Is there a bond in the 14rφu state of He₂³⁺?

An electron in ℝ³ has H = −½Δ − 2/r_A − 2/r_B in atomic units, with A and B fixed R apart. In ξ = (r_A+r_B)/R and η = (r_B−r_A)/R, the level that becomes 14r in the united atom, 14rφu, has axial angular momentum m = 3, no node in ξ and 10 nodes in η. With its energy E(R), does W = E + 4/R have a well, or dip under its limit at infinite R?

Bounds are rounded outwards (lower ones down, upper ones up), with the well's depth rounded down and distances after "good to" up. The percentage comes from the printed numbers.

At large R, 14rφu becomes the symmetric pair of n = 9 parabolic states with n₁ = 0, n₂ = 5, at −2/81. There W ≈ −2/81 + 2/R − 135/(2R²) − 2835/(2R³) (uncertified), which repels at long range through the charges 2 and 1 of the fragments.

With E = −2p²/R², 2r_Ar_B(H−E) is the sum of X = −∂(ξ²−1)∂ + 9/(ξ²−1) + p²(ξ²−1) − 4Rξ on ξ > 1 and Y = −∂(1−η²)∂ + 9/(1−η²) + p²(1−η²) on |η| < 1. X's lowest eigenvalue α and Y's eleventh β grow with p and cancel at the level, so 14rφu lies above a trial energy exactly when α + β > 0 there. On Laguerre and Legendre series, X and Y are diagonal plus a sum of squares. Dropping the squares beyond a cut gives exact floors under α and β, and zeroing the coefficients beyond it gives ceilings.
An uncertified scan of the curve suggests three distances, and their energies the trial value W = −0.01594, where p² = 2R + 0.00797R²:
R = 130, p² ≈ 394.69: α ≥ −417 and β ≥ 418, so α + β ≥ 1.
R = 140, p² ≈ 436.21: α ≤ −449.53 and β ≤ 449.48, so α + β ≤ −0.05.
R = 150, p² ≈ 479.33: α ≥ −482.69 and β ≥ 482.72, so α + β ≥ 0.03.
So W is under −0.01594 at 140 but above it at 130 and 150, and has a minimum between. Shorter cuts at N Laguerre and L Legendre terms of the right parity show how many that takes:
N | L | W(130) ≥ | W(140) ≤ | W(150) ≥ | well? | time
3 | 9 | −0.0170865 | −0.0155522 | −0.0226558 | undecided | 6 ms
3 | 10 | −0.0162714 | −0.0158615 | −0.0170657 | undecided | 7 ms
3 | 11 | −0.0158716 | −0.0159334 | −0.0162132 | undecided | 7 ms
4 | 12 | −0.0157526 | −0.0159446 | −0.0159518 | undecided | 5 ms
4 | 13 | −0.0157513 | −0.0159451 | −0.0159384 | yes | 5 ms
5 | 14 | −0.0157498 | −0.0159452 | −0.0159367 | yes | 5 ms

Closer triples narrow it. W(144) is at least 7.3×10⁻⁷ under W(142) and 3.3×10⁻⁶ under W(146). W(143.2) is at least 4.1×10⁻⁸ under W(143) and 6.2×10⁻⁹ under W(143.4). So a minimum lies within 0.2 of 143.2, where W ≤ −0.0159528.

Here are more enclosures along 14rφu. The kinetic energy T, and W's slope, which the virial theorem gives as −(W+T)/R from unrounded values, are uncertified.
R | E | W + 2/81 | T | slope
86 | [−0.0520, −0.0519] | [0.0192, 0.0194] | 0.0512 | −0.00053
110 | [−0.04998, −0.04997] | [0.01107, 0.01109] | 0.0345 | −0.00019
144 | [−0.043731, −0.043730] | [0.008738, 0.008740] | 0.0158 | 7.9×10⁻⁷
157 | [−0.041400, −0.041399] | [0.008769, 0.008771] | 0.0160 | −2.4×10⁻⁷
180 | [−0.038430, −0.038429] | [0.008483, 0.008485] | 0.0202 | −2.2×10⁻⁵
230 | [−0.03486, −0.03485] | [0.00722, 0.00724] | 0.0229 | −2.4×10⁻⁵
360 | [−0.03081, −0.03080] | [0.00499, 0.00501] | 0.0241 | −1.2×10⁻⁵

To cover the gaps between these points, note that the product RE falls as R grows, with slope −T. So a floor under E at R keeps W ≥ −0.01598 inwards as far as (RE + 4)/(−0.01598):
E(157) ≥ −0.0414 gives RW ≥ −2.4998, good to 156.44.
E(156.44) ≥ −0.041491 gives RW ≥ −2.49085204, good to 155.88.
E(155.88) ≥ −0.041584 gives RW ≥ −2.48211392, good to 155.33.
E(155.33) ≥ −0.041675 gives RW ≥ −2.47337775, good to 154.78.
E(154.78) ≥ −0.041767 gives RW ≥ −2.46469626, good to 154.24.
E(154.24) ≥ −0.041859 gives RW ≥ −2.45633216, good to 153.72.
E(153.72) ≥ −0.041947 gives RW ≥ −2.44809284, good to 153.2.
E(153.2) ≥ −0.042037 gives RW ≥ −2.4400684, good to 152.7.
E(152.7) ≥ −0.042124 gives RW ≥ −2.4323348, good to 152.22.
E(152.22) ≥ −0.042208 gives RW ≥ −2.42490176, good to 151.75.
In all, 75 steps reach 0, the shortest 0.23 long at R = 144. W ≥ −0.015958 takes 197 steps (1.1 s). W ≥ −0.0159535 takes 575 steps (3.4 s).

So the least W for R ≤ 157 is in [−0.0159535, −0.0159528], a gap of 2.3% of the depth 3.07×10⁻⁵ that comes next. Leaving the well outwards costs at least 3.07×10⁻⁵ hartree, as W(157) ≥ −0.0159221. Its bottom is at least 0.0087 above −2/81, so this well is only metastable.